A lower bound worked in full for HMgOH, (4e, 4o)

The model geometry is linear, with these bond lengths in Å: Mg–O 1.76; O–H1 0.95; Mg–H2 1.69. H is the Coulomb Hamiltonian of 4 electrons in the 4 natural orbitals of a ¹A₁ CASSCF/cc-pVDZ solution, with 9 inner orbitals (7 a₁, 1 b₁, 1 b₂) kept full.

Orbitals (C2v labels; outer means beyond the valence shells):
1 (b₁), 2 (b₂): O 2pπ
3 (b₁), 4 (b₂): outer O pπ

With E_pq = Σ_σ a†_pσ a_qσ, and leaving out the constant energy of the nuclei and inner orbitals, H = Σ h_pq E_pq + ½ Σ (pq|rs)(E_pq E_rs − δ_qr E_ps). The integrals below, rounded to whole millihartrees (mEh), define this finite model, whose lower bounds say nothing about the continuum. Those not related to them by permutation symmetry are zero.
h₁₁ = −2352, h₂₂ = −2352, h₃₃ = −1195, h₄₄ = −1195, h₁₃ = 562, h₂₄ = −562
(11|11) = 692, (22|22) = 692, (33|33) = 557, (44|44) = 557, (11|22) = 626, (11|33) = 602, (11|44) = 553, (22|33) = 553, (22|44) = 602, (33|44) = 509
(12|12) = 33, (13|13) = 160, (14|14) = 16, (23|23) = 16, (24|24) = 160, (34|34) = 24
(11|13) = −205, (11|24) = 183, (12|14) = 11, (12|23) = −11, (12|34) = −24, (13|22) = −183, (13|24) = −128, (13|33) = −177, (13|44) = −160, (14|23) = −16, (14|34) = −8, (22|24) = 205, (23|34) = 8, (24|33) = 160, (24|44) = 177

Enclose its lowest singlet energy E by a trial state and a certificate short enough to check.

Energy bounds are rounded outwards (lower ones down, upper ones up), and floors on eigenvalues and the certificate's constant are rounded down. Gaps come from the printed energies.

The determinant Φ with occupations |2200⟩ has E₀ = 2h₁₁ + 2h₂₂ + (11|11) + (22|22) + 4(11|22) − 2(12|12) = −5586. These orthogonal functions have its spin:
E₃₁E₄₂Φ, with squared norm 4 and coupling to Φ 4(13|24) − 2(14|23) = −480
E₃₁²Φ/2, with coupling to Φ (13|13) = 160, lies −2h₁₁ + 2h₃₃ − (11|11) + (33|33) − 4(11|22) + 4(22|33) + 2(12|12) − 2(23|23) = 1921 above it
E₄₂²Φ/2, with coupling to Φ (24|24) = 160
On Φ and these, H − E₀ has the lower triangle [0; −480, 8850; 160, −464, 1921; 160, −464, 0, 1921]. The coefficients 1, 0.05, −0.07, −0.07 give E ≤ −5586 − 45.3532/1.0198 ≤ −5630.47. Full CI, which is numerically exact, gives E ≤ −5632.041, so the correlation energy E₀ − E is 46.041 mEh.

On 4 electrons, H is a sum over pairs of K = (h + h′)/3 + v, where h and h′ act on the pair's two electrons and v is their repulsion. A singlet has on average 3 singlet and 3 triplet pairs. Each costs at least K's lowest eigenvalue for its spin (the D condition). The normalized pair 11 has 2×(−2352)/3 + 692 = −876.0, and 12 has (−2352 − 2352)/3 + 626 ± 33. Here are K's blocks, as rounded lower triangles, each with a floor on its eigenvalues that was proved by exact elimination.
Singlet 11, 13, 22, 24, 33, 44: [−876.0; −25.0, −420.3; 33.0, −15.6, −876.0; 15.6, −40.0, 25.0, −420.3; 160.0, 14.6, 16.0, 11.3, −239.7; 16.0, −11.3, 160.0, −14.6, 24.0, −239.7] ≥ −940.2
Singlet 12, 14, 23, 34: [−909.0; 6.7, −613.3; −6.7, −152.0, −613.3; −144.0, 19.3, −19.3, −263.7] ≥ −940.2
Triplet 12, 14, 23, 34: [−975.0; −15.3, −645.3; −15.3, 104.0, −645.3; −112.0, 35.3, 35.3, −311.7] ≥ −993.8
Triplet 13, 24: [−740.3; −8.0, −740.3] ≥ −748.4
So E ≥ −3×940.2 − 3×993.8 = −5802.0, a gap of 369% of the correlation energy.

Holes give the Q condition. The full shell has the Fock elements F₁₁ = −2352 + 692 + 2×626 − 33 + 2×602 − 160 + 2×553 − 16 = 1693, F₂₂ = −2352 + 692 + 2×626 − 33 + 2×553 − 16 + 2×602 − 160 = 1693, F₃₃ = −1195 + 557 + 2×602 − 160 + 2×553 − 16 + 2×509 − 24 = 2490, F₄₄ = −1195 + 557 + 2×553 − 16 + 2×602 − 160 + 2×509 − 24 = 2490, F₁₃ = −487 and F₂₄ = 487, and the energy tr(h + F) = 1272. Its 4 holes have −F for h and the same repulsion, and form 3 singlet and 3 triplet pairs.
Singlet 11, 13, 22, 24, 33, 44: [−436.7; −60.3, −632.3; 33.0, −15.6, −436.7; 15.6, −40.0, 60.3, −632.3; 160.0, −20.7, 16.0, 11.3, −1103.0; 16.0, −11.3, 160.0, 20.7, 24.0, −1103.0] ≥ −1157.2
Singlet 12, 14, 23, 34: [−469.7; 31.7, −825.3; −31.7, −152.0, −825.3; −144.0, −5.7, 5.7, −1127.0] ≥ −1157.2
Triplet 12, 14, 23, 34: [−535.7; 9.7, −857.3; 9.7, 104.0, −857.3; −112.0, 10.3, 10.3, −1175.0] ≥ −1194.7
Triplet 13, 24: [−952.3; −8.0, −952.3] ≥ −960.4
So E ≥ 1272 − 3×1157.2 − 3×1194.7 = −5783.7, a gap of 329%.

Subtracting squares first does better. Let γ_pq = ⟨E_pq⟩ and Γ_pq,rs = Σ_στ ⟨a†_pσ a†_qτ a_sτ a_rσ⟩ = Γ_qp,sr = Γ_rs,pq in a real state, so that ⟨H⟩ = Σ h_pq γ_pq + ½ Σ (pr|qs) Γ_pq,rs. ‖B‖² is ⟨B†B⟩ summed over any spin components, and P†_pq = a†_p↑a†_q↓ + a†_q↑a†_p↓ (one term if p = q).
s₁ = ‖E₁₃ − 0.77E₂₄ − 0.16E₄₂ + 0.15E₃₁‖² = 0.0225γ₁₁ + 0.0256γ₂₂ + γ₃₃ + 0.5929γ₄₄ + 1.0225Γ₁₃,₃₁ + 0.6185Γ₂₄,₄₂ + 0.3Γ₁₁,₃₃ − 0.551Γ₁₂,₃₄ − 1.588Γ₁₄,₃₂ + 0.2464Γ₂₂,₄₄
s₂ = ‖P†₂₂ + 0.9P†₁₁ + 0.1P†₄₄ + 0.09P†₃₃‖² = 1.8281 − 0.81γ₁₁ − γ₂₂ − 0.0081γ₃₃ − 0.01γ₄₄ + 0.405Γ₁₁,₁₁ + 0.5Γ₂₂,₂₂ + 0.00405Γ₃₃,₃₃ + 0.005Γ₄₄,₄₄ + 0.9Γ₁₁,₂₂ + 0.081Γ₁₁,₃₃ + 0.09Γ₁₁,₄₄ + 0.09Γ₂₂,₃₃ + 0.1Γ₂₂,₄₄ + 0.009Γ₃₃,₄₄
s₃ = ‖E₂₁ − 0.79E₄₃ − 0.78E₂₃ + 0.17E₁₄‖² = γ₁₁ + 1.2325γ₃₃ + 0.0289γ₄₄ − 1.56γ₁₃ + Γ₁₂,₂₁ + 0.0289Γ₁₄,₄₁ + 0.6084Γ₂₃,₃₂ + 0.6241Γ₃₄,₄₃ + 0.34Γ₁₁,₂₄ − 1.56Γ₁₂,₂₃ − 0.2652Γ₁₃,₄₂ − 0.2686Γ₁₃,₄₄ − 1.58Γ₁₄,₂₃ + 1.2324Γ₂₃,₃₄
s₄ = ‖P†₁₁ − 0.36P†₁₃ + 0.12P†₃₃‖² = 1.2736 − 1.1296γ₁₁ − 0.144γ₃₃ + 0.8064γ₁₃ + 0.5Γ₁₁,₁₁ + 0.1296Γ₁₃,₁₃ + 0.1296Γ₁₃,₃₁ + 0.0072Γ₃₃,₃₃ − 0.72Γ₁₁,₁₃ + 0.12Γ₁₁,₃₃ − 0.0864Γ₁₃,₃₃
s₅ = ‖E₁₂ − 0.64E₃₄ + 0.21E₁₄ − 0.09E₂₃‖² = γ₂₂ + 0.0081γ₃₃ + 0.4537γ₄₄ + 0.42γ₂₄ + Γ₁₂,₂₁ + 0.0441Γ₁₄,₄₁ + 0.0081Γ₂₃,₃₂ + 0.4096Γ₃₄,₄₃ + 0.42Γ₁₂,₄₁ − 0.18Γ₁₃,₂₂ − 0.0378Γ₁₃,₄₂ − 1.28Γ₁₄,₂₃ − 0.2688Γ₁₄,₄₃ + 0.1152Γ₂₄,₃₃
s₆ = ‖P†₁₁ − 0.9P†₂₂ − 0.07P†₄₄ + 0.06P†₃₃‖² = 1.8185 − γ₁₁ − 0.81γ₂₂ − 0.0036γ₃₃ − 0.0049γ₄₄ + 0.5Γ₁₁,₁₁ + 0.405Γ₂₂,₂₂ + 0.0018Γ₃₃,₃₃ + 0.00245Γ₄₄,₄₄ − 0.9Γ₁₁,₂₂ + 0.06Γ₁₁,₃₃ − 0.07Γ₁₁,₄₄ − 0.054Γ₂₂,₃₃ + 0.063Γ₂₂,₄₄ − 0.0042Γ₃₃,₄₄
s₇ = ‖E₂₃ + 0.57E₂₁ − 0.25E₄₃ + 0.06E₁₄‖² = 0.3249γ₁₁ + 1.0625γ₃₃ + 0.0036γ₄₄ + 1.14γ₁₃ + 0.3249Γ₁₂,₂₁ + 0.0036Γ₁₄,₄₁ + Γ₂₃,₃₂ + 0.0625Γ₃₄,₄₃ + 0.0684Γ₁₁,₂₄ + 1.14Γ₁₂,₂₃ + 0.12Γ₁₃,₄₂ − 0.03Γ₁₃,₄₄ − 0.285Γ₁₄,₂₃ − 0.5Γ₂₃,₃₄
s₈ = ‖E₂₄ + 0.77E₁₃ − 0.03E₃₁ + 0.02E₄₂‖² = 0.0009γ₁₁ + 0.0004γ₂₂ + 0.5929γ₃₃ + γ₄₄ + 0.5938Γ₁₃,₃₁ + 1.0004Γ₂₄,₄₂ − 0.0462Γ₁₁,₃₃ − 0.0292Γ₁₂,₃₄ + 1.5388Γ₁₄,₃₂ + 0.04Γ₂₂,₄₄

In ⟨H⟩ − 371.6s₁ − 119.1s₂ − 61s₃ − 73.2s₄ − 102s₅ − 84s₆ − 71s₇ − 80.3s₈, these coefficients change:
constant: −1.8281×119.1 − 1.2736×73.2 − 1.8185×84 ≥ −463.71
γ₁₁: −2352 − 0.0225×371.6 + 0.81×119.1 − 61 + 1.1296×73.2 + 84 − 0.3249×71 − 0.0009×80.3 ≈ −2181.34
γ₂₂: −2352 − 0.0256×371.6 + 119.1 − 102 + 0.81×84 − 0.0004×80.3 ≈ −2276.41
γ₃₃: −1195 − 371.6 + 0.0081×119.1 − 1.2325×61 + 0.144×73.2 − 0.0081×102 + 0.0036×84 − 1.0625×71 − 0.5929×80.3 ≈ −1753.85
γ₄₄: −1195 − 0.5929×371.6 + 0.01×119.1 − 0.0289×61 − 0.4537×102 + 0.0049×84 − 0.0036×71 − 80.3 ≈ −1542.31
γ₁₃: 1124 + 1.56×61 − 0.8064×73.2 − 1.14×71 ≈ 1079.19
γ₂₄: −1124 − 0.42×102 = −1166.84
Γ₁₁,₁₁: 346 − 0.405×119.1 − 0.5×73.2 − 0.5×84 ≈ 219.16
Γ₁₂,₂₁: 33 − 61 − 102 − 0.3249×71 ≈ −153.07
Γ₁₃,₁₃: 602 − 0.1296×73.2 ≈ 592.51
Γ₁₃,₃₁: 160 − 1.0225×371.6 − 0.1296×73.2 − 0.5938×80.3 ≈ −277.13
Γ₁₄,₄₁: 16 − 0.0289×61 − 0.0441×102 − 0.0036×71 ≈ 9.48
Γ₂₂,₂₂: 346 − 0.5×119.1 − 0.405×84 = 252.43
Γ₂₃,₃₂: 16 − 0.6084×61 − 0.0081×102 − 71 ≈ −92.94
Γ₂₄,₄₂: 160 − 0.6185×371.6 − 1.0004×80.3 ≈ −150.17
Γ₃₃,₃₃: 278.5 − 0.00405×119.1 − 0.0072×73.2 − 0.0018×84 ≈ 277.34
Γ₃₄,₄₃: 24 − 0.6241×61 − 0.4096×102 − 0.0625×71 ≈ −60.29
Γ₄₄,₄₄: 278.5 − 0.005×119.1 − 0.00245×84 ≈ 277.7
Γ₁₁,₁₃: −410 + 0.72×73.2 ≈ −357.3
Γ₁₁,₂₂: 33 − 0.9×119.1 + 0.9×84 = 1.41
Γ₁₁,₂₄: 22 − 0.34×61 − 0.0684×71 ≈ −3.6
Γ₁₁,₃₃: 160 − 0.3×371.6 − 0.081×119.1 − 0.12×73.2 − 0.06×84 + 0.0462×80.3 ≈ 28.76
Γ₁₁,₄₄: 16 − 0.09×119.1 + 0.07×84 ≈ 11.16
Γ₁₂,₂₃: −22 + 1.56×61 − 1.14×71 = −7.78
Γ₁₂,₃₄: −256 + 0.551×371.6 + 0.0292×80.3 ≈ −48.9
Γ₁₂,₄₁: 22 − 0.42×102 = −20.84
Γ₁₃,₂₂: −22 + 0.18×102 = −3.64
Γ₁₃,₃₃: −354 + 0.0864×73.2 ≈ −347.68
Γ₁₃,₄₂: −32 + 0.2652×61 + 0.0378×102 − 0.12×71 ≈ −20.49
Γ₁₃,₄₄: −16 + 0.2686×61 + 0.03×71 ≈ 2.51
Γ₁₄,₂₃: −48 + 1.58×61 + 1.28×102 + 0.285×71 ≈ 199.18
Γ₁₄,₃₂: −256 + 1.588×371.6 − 1.5388×80.3 ≈ 210.54
Γ₁₄,₄₃: −16 + 0.2688×102 ≈ 11.42
Γ₂₂,₃₃: 16 − 0.09×119.1 + 0.054×84 ≈ 9.82
Γ₂₂,₄₄: 160 − 0.2464×371.6 − 0.1×119.1 − 0.063×84 − 0.04×80.3 ≈ 48.02
Γ₂₃,₃₄: 16 − 1.2324×61 + 0.5×71 ≈ −23.68
Γ₂₄,₃₃: 16 − 0.1152×102 ≈ 4.25
Γ₃₃,₄₄: 24 − 0.009×119.1 + 0.0042×84 ≈ 23.28
Sharing each, unrounded, among its equal moments gives new integrals, and a new K.
Singlet 11, 13, 22, 24, 33, 44: [−1015.90; 1.72, −996.35; 1.41, −2.57, −1012.74; −2.54, −34.24, 14.89, −821.07; 28.76, 8.52, 9.82, 3.00, −614.55; 11.16, 1.78, 48.02, −24.71, 23.28, −472.81] ≥ −1018.61
Singlet 12, 14, 23, 34: [−1012.98; −21.89, −678.74; −7.02, 204.86, −883.36; −40.45, 25.57, −46.31, −650.01] ≥ −1018.60
Triplet 12, 14, 23, 34: [−706.85; −1.05, −697.70; −0.76, −5.68, −697.48; −8.45, 14.16, 22.64, −529.43] ≥ −707.27
Triplet 13, 24: [−442.09; −13.76, −520.74] ≥ −523.08
So E ≥ −463.71 − 3×1018.61 − 3×707.27 = −5641.35, a gap of 20%, and with the short trial state −5641.35 ≤ E ≤ −5630.47.

What each square buys, with the weights optimized afresh each time:
square | E ≥ with those up to it | E ≥ with all but it
s₁ | −5722.8 | −5749.8
s₂ | −5676.7 | −5708.5
s₃ | −5674.4 | −5670.5
s₄ | −5669.1 | −5654.5
s₅ | −5650.7 | −5669.1
s₆ | −5647.8 | −5650.7
s₇ | −5642.7 | −5647.8
s₈ | −5640.8 | −5642.7

A semidefinite program over all squares of aa, a†a† and a†a (DQG) certifies −5632.596 (a gap of 1.2%, in 0.03 s). Adding T1 and T2′, the sums of two squares of cubic operators whose three-electron terms cancel, gives −5632.160 (a gap of 0.26%, in 0.07 s).